The order of the low levels of He₂H₃⁵⁺ (flat bow tie, R = 1.5 bohr)

Two electrons move in the continuum around fixed nuclei: the equilateral triangles H(1)–He(1)–H(2) and H(1)–H(3)–He(2), of side R, point in opposite directions from H(1), in one plane, with He(1) on the same side as H(3), where R = 1.5. In atomic units Ĥ = h₁ + h₂ + 1/r₁₂, with h = −∇²/2 − 1/r_H(1) − 2/r_He(1) − 1/r_H(2) − 1/r_H(3) − 2/r_He(2). Energies omit the nuclear repulsion, 2·1/1.5 + 4·2/1.5 + 2·2/2.598 + 1/3 + 4/3 ≈ 9.873. The point group is C2h, with H(1) at (0, 0, 0), He(1) at (1.50, 0, 0) and H(2) at (0.75, −1.30, 0) and the others placed by symmetry. Levels are numbered 1¹Ag, 2¹Ag, … in each sector. How much of their order can be proved?

Bounds are rounded outwards (lower ones down, upper ones up). Gaps come from the printed numbers.

The states of h below −1.41 are counted by the eigenvalues above 1 of its Birman–Schwinger kernel. Expanding that in 1925 Sturmians, with a bound on the rest, shows that eigenvalue number 21 is at most 0.966, so there are only 20: 7×ag + 7×bu + 4×au + 2×bg. Gaussian orbitals |i⟩ approximate those, and 3×ag + 2×bg + 4×bu + au more allow for correlation. Bounds on their residuals prove h ≥ Σ eᵢ|i⟩⟨i| − 1.41(1 − P), where P projects on all 30. These are the main ones used below, with their radius about the centre of charge, their mean inverse distance from each kind of centre (which shows where they sit) and their e:

orbital | √⟨r²⟩ | ⟨1/r_H(1)⟩ | ⟨1/r_He(1)⟩ | ⟨1/r_H(2)⟩ | e
1ag | 1.36 | 1.02 | 0.98 | 0.63 | −4.709
1bu | 1.59 | 0.71 | 1.19 | 0.58 | −4.404
2ag | 1.50 | 1.10 | 0.95 | 0.60 | −3.429
2bu | 1.67 | 0.72 | 0.57 | 0.83 | −3.205
1au | 1.7 | 0.71 | 0.54 | 0.52 | −2.771
3ag | 1.9 | 0.72 | 0.54 | 0.82 | −2.702
4ag | 2.3 | 0.58 | 0.49 | 0.45 | −2.250

Without repulsion a configuration has its bare energy, the sum of its e. A state with an electron outside P is only known to lie above −4.709 − 1.41 = −6.119, a ceiling on every bound from these orbitals. Bazley's projection restores part of the repulsion: by Cauchy–Schwarz, 1/r₁₂ is at least the operator that is (Q r₁₂ Q)⁻¹ on a set Q of configurations and 0 elsewhere, so that replacement lowers every level. Here Q holds all 900 products, and the true Ĥ in the same space gives upper bounds (45 s). Each gap is relative to the level's distance below the one-electron ion at −4.708.

level | leading configuration (uncertified) | its bare energy | lower | upper | gap
1¹Ag | (1ag)² 83% | −4.709 − 4.709 = −9.418 | −8.804 | −8.789 | 0.37%
1³Bu | 1ag 1bu 99% | −4.709 − 4.404 = −9.113 | −8.691 | −8.687 | 0.10%
1¹Bu | 1ag 1bu 92% | −4.709 − 4.404 = −9.113 | −8.191 | −8.130 | 1.8%
2¹Ag | (1bu)² 71% | −4.404 − 4.404 = −8.808 | −8.058 | −8.004 | 1.6%
1³Ag | 1ag 2ag 98% | −4.709 − 3.429 = −8.138 | −7.578 | −7.564 | 0.49%
2³Bu | 1ag 2bu 87% | −4.709 − 3.205 = −7.914 | −7.424 | −7.414 | 0.37%
2¹Bu | 1ag 2bu 86% | −4.709 − 3.205 = −7.914 | −7.344 | −7.319 | 0.96%
3¹Ag | 1ag 2ag 57% | −4.709 − 3.429 = −8.138 | −7.341 | −7.286 | 2.1%
3³Bu | 1bu 2ag 87% | −4.404 − 3.429 = −7.833 | −7.300 | −7.286 | 0.54%
2³Ag | 1bu 2bu 88% | −4.404 − 3.205 = −7.609 | −7.126 | −7.116 | 0.42%
4¹Ag | 1bu 2bu 50% | −4.404 − 3.205 = −7.609 | −7.086 | −7.039 | 2.0%
3¹Bu | 1bu 2ag 78% | −4.404 − 3.429 = −7.833 | −7.021 | −6.932 | 4.0%
1³Au | 1ag 1au 97% | −4.709 − 2.771 = −7.480 | −6.985 | −6.970 | 0.66%
1¹Au | 1ag 1au 94% | −4.709 − 2.771 = −7.480 | −6.921 | −6.891 | 1.4%
3³Ag | 1ag 3ag 88% | −4.709 − 2.702 = −7.411 | −6.901 | −6.878 | 1.1%
5¹Ag | 1ag 3ag 72% | −4.709 − 2.702 = −7.411 | −6.808 | −6.751 | 2.8%
1¹Bg | 1bu 1au 77% | −4.404 − 2.771 = −7.175 | −6.721 | −6.710 | 0.55%
1³Bg | 1bu 1au 87% | −4.404 − 2.771 = −7.175 | −6.709 | −6.698 | 0.55%
4³Bu | 1bu 3ag 94% | −4.404 − 2.702 = −7.106 | −6.636 | −6.616 | 1.0%
4¹Bu | 1bu 3ag 82% | −4.404 − 2.702 = −7.106 | −6.589 | −6.552 | 2.0%
4³Ag | 1ag 4ag 96% | −4.709 − 2.250 = −6.959 | −6.530 | −6.514 | 0.89%

The same calculation puts every other level at −6.496 or above, so exactly 11·1 + 10·3 = 41 states lie lower, counting each level's spin and spatial degeneracy. The proved order is 1¹Ag < 1³Bu < 1¹Bu < 2¹Ag < 1³Ag < 2³Bu < {2¹Bu, 3¹Ag, 3³Bu} < 2³Ag < 4¹Ag < {3¹Bu, 1³Au} < {1¹Au, 3³Ag} < 5¹Ag < 1¹Bg < 1³Bg < 4³Bu < 4¹Bu < 4³Ag, with chains of overlapping enclosures in braces. Within braces, 2¹Bu lies below 3³Bu. Repulsion puts 4¹Ag below 3¹Bu, although 1bu 2bu starts 0.224 above 1bu 2ag.

Separate Temple–Lehmann bounds with correlated Gaussians, listed only where they beat Bazley's and at least halve the gap, narrow 1¹Ag to [−8.791200, −8.791058], 1³Bu to [−8.6874248, −8.6873820], 1¹Bu to [−8.138275, −8.138059] and 3³Bu to [−7.2932, −7.2877].

Where one configuration makes up at least half of both a triplet and a singlet of the same symmetry, the best of these enclosures test Hund's rule. The means are those of the pure configuration in each spin:

configuration | levels | ⟨r₁₂⟩ | ⟨1/r₁₂⟩ | singlet − triplet | lower level
1ag 1bu | 1³Bu, 1¹Bu | 2.53, 1.21 | 0.439, 1.11 | [0.5491070, 0.5493658] | triplet
1ag 2ag | 1³Ag, 3¹Ag | 1.92, 1.72 | 0.593, 0.923 | [0.223, 0.292] | triplet
1ag 2bu | 2³Bu, 2¹Bu | 2.15, 1.85 | 0.537, 0.699 | [0.070, 0.105] | triplet
1bu 2ag | 3³Bu, 3¹Bu | 2.30, 1.61 | 0.540, 0.917 | [0.2667, 0.3612] | triplet
1bu 2bu | 2³Ag, 4¹Ag | 2.18, 2.13 | 0.529, 0.611 | [0.030, 0.087] | triplet
1ag 1au | 1³Au, 1¹Au | 2.16, 1.94 | 0.537, 0.658 | [0.049, 0.094] | triplet
1ag 3ag | 3³Ag, 5¹Ag | 2.22, 2.15 | 0.526, 0.639 | [0.070, 0.150] | triplet
1bu 1au | 1³Bg, 1¹Bg | 2.22, 2.18 | 0.524, 0.576 | [−0.023, −0.001] | singlet
1bu 3ag | 4³Bu, 4¹Bu | 2.40, 2.23 | 0.504, 0.598 | [0.027, 0.084] | triplet